Binary alloy on the pyrochlore lattice, with V₁, V₂, V₃′ and V₄

The infinite pyrochlore lattice has sites (0,0,0), (1,1,0), (1,0,1), (0,1,1), repeated with periods (2,2,0), (2,0,2) and (0,2,2), with metric R² = x² + y² + z². Each site has an occupation n = 0 or 1, and H = Σ V nᵢnⱼ, counting each pair once, with couplings labelled by symmetry class. A solute atom has n = 1, and a host atom n = 0.

class | R² | example | pairs per site
1 | 2 | (0,0,0) to (1,1,0) | 3
2 | 6 | (0,0,0) to (2,−1,1) | 6
3′ | 8 | (0,0,0) to (2,2,0), a site at its midpoint | 3
4 | 10 | (0,0,0) to (−3,1,0) | 6

Bound the least energy per site E₀ at each concentration θ from 0 to 1/4, for (V₁, V₂, V₃′, V₄) = (20, 6, 1, −2).

With spatial averages θ = ⟨n⟩ and P = ⟨nᵢnⱼ⟩, the energy per site is E = 3V₁P₁ + 6V₂P₂ + 3V₃′P₃′ + 6V₄P₄. An inequality that holds in every state of a small cluster can be averaged over all the cluster's symmetry images. That makes it a linear constraint on these moments in any configuration, periodic or not. Below, a, b, c, … are the values on a cluster's sites, in order, and brackets give the classes of their pairs. Coexisting domains of two structures attain the chord between their points (θ, E). Kanamori's method proves a chord to be E₀ by writing E minus the chord as a sum of nonnegative terms.

For (20, 6, 1, −2), E = 60P₁ + 36P₂ + 3P₃′ − 12P₄. A search of periodic cells suggests these structures, with moments (θ, P₁, P₂, P₃′, P₄):
I: the pure host; (0, 0, 0, 0, 0); E = 0
II: solute atoms only at (0,0,0), (2,2,0), (−1,3,0), (1,5,0), (1,−2,3), (−1,0,3), (2,1,3), (0,3,3), with periods (4,4,0), (4,−4,0), (2,0,6) (48-site cell, space group C2/c); (1/6, 0, 0, 1/18, 1/12); E = −5/6
III: solute atoms only where x + y − z ≡ 2 mod 4 (4-site cell, space group R-3m); (1/4, 0, 0, 1/4, 0); E = 3/4

On the tetrahedron a (3,−1,0), b (0,0,0), c (0,1,1), d (1,−1,2) [bc in class 1; bd, cd in 2; ad in 3′; ab in 4; ac in a further class 5, with R² = 14], the integer N = b+c+d−a has ⟨N⟩ = 2θ and ⟨N²⟩ = 4θ + 2P₁ + 4P₂ − 2P₃′ − 2P₄ − 2P₅, so N(N−1) ≥ 0 gives θ + P₁ + 2P₂ − P₃′ − P₄ − P₅ ≥ 0. On the tetrahedron a (0,0,0), b (−3,1,0), c (−3,0,1), d (0,2,2) [bc in 1; ad in 3′; ab, ac in 4; bd, cd in 5], N = b+c+d−a has ⟨N⟩ = 2θ and ⟨N²⟩ = 4θ + 2P₁ − 2P₃′ − 4P₄ + 4P₅, so N(N−1) ≥ 0 gives θ + P₁ − P₃′ − 2P₄ + 2P₅ ≥ 0. Adding these two with weights 2 and 1 cancels P₅ and leaves L₁ = 3θ + 3P₁ + 4P₂ − 3P₃′ − 4P₄ ≥ 0.
On a (2,1,−1), b (1,2,−1), c (0,0,0), d (1,0,1), e (0,1,1), f (3,2,1), g (2,3,1), k (2,0,2), l (3,1,2), m (0,2,2), o (1,3,2), add these lines, whose means follow the arrows:
  d + e + f + g + k + l + m + o → 8θ
  2(dk + em + fl + go) + cd + ce → 10P₁
  ac + bc − (ad + af + be + bg) → −2P₂
  ae + ag + bd + bf + ck + cm → 6P₃′
  −(ak + al + bm + bo) − 2(dg + do + ef + el + fm + gk + ko + lm) → −20P₄
  am + ao + bk + bl − (cf + cg + cl + co) → 0, in class 5
Over 2¹¹ states the least sum is 0, so L₂ = 4θ + 5P₁ − P₂ + 3P₃′ − 10P₄ ≥ 0.
Chord I–II is exact, as E + 5θ = (1/7)L₁ + (8/7)L₂ + (377/7)P₁ + (256/7)P₂ ≥ 0.
On a (2,1,−1), b (1,2,−1), c (0,0,0), d (1,1,0), e (2,2,0), f (1,0,1), g (0,1,1) [ab, ad, ae, bd, be, cd, cf, cg, de, df, dg, fg in 1; ac, af, bc, bg, ef, eg in 2; ag, bf, ce in 3′], N = a+b+c+d+e+f+g has ⟨N⟩ = 7θ and ⟨N²⟩ = 7θ + 24P₁ + 12P₂ + 6P₃′, so (N−1)(N−2) ≥ 0 gives L₃ = 1 − 7θ + 12P₁ + 6P₂ + 3P₃′ ≥ 0.
Chord II–III is exact, as E − (19θ − 4) = 3L₁ + 4L₃ + 3P₁ ≥ 0.

The formation energies E − 87θ are −46/3 (II) and −21 (III). A linear program at fixed θ also bounds E₀, starting from the range that the one-site moment leaves each term alone (Fréchet's inequalities). The table gives its bound at the θ of II and III as larger clusters are admitted, and the worst gap there, relative to the 75/16 by which III beats a random arrangement with the same θ, which has E = 87/16.

θ | 1/6 | 1/4 | gap
each term alone (Fréchet) | −2 | −3 | 80%
plus L on ≤ 4 sites | −3/2 | −9/4 | 64%
plus L on ≤ 7 sites | −5/6 | 3/4 | 0
plus L on ≤ 11 sites | −5/6 | 3/4 | 0

The searches whose results were kept took 0.6 s, with candidate clusters and inequalities already listed.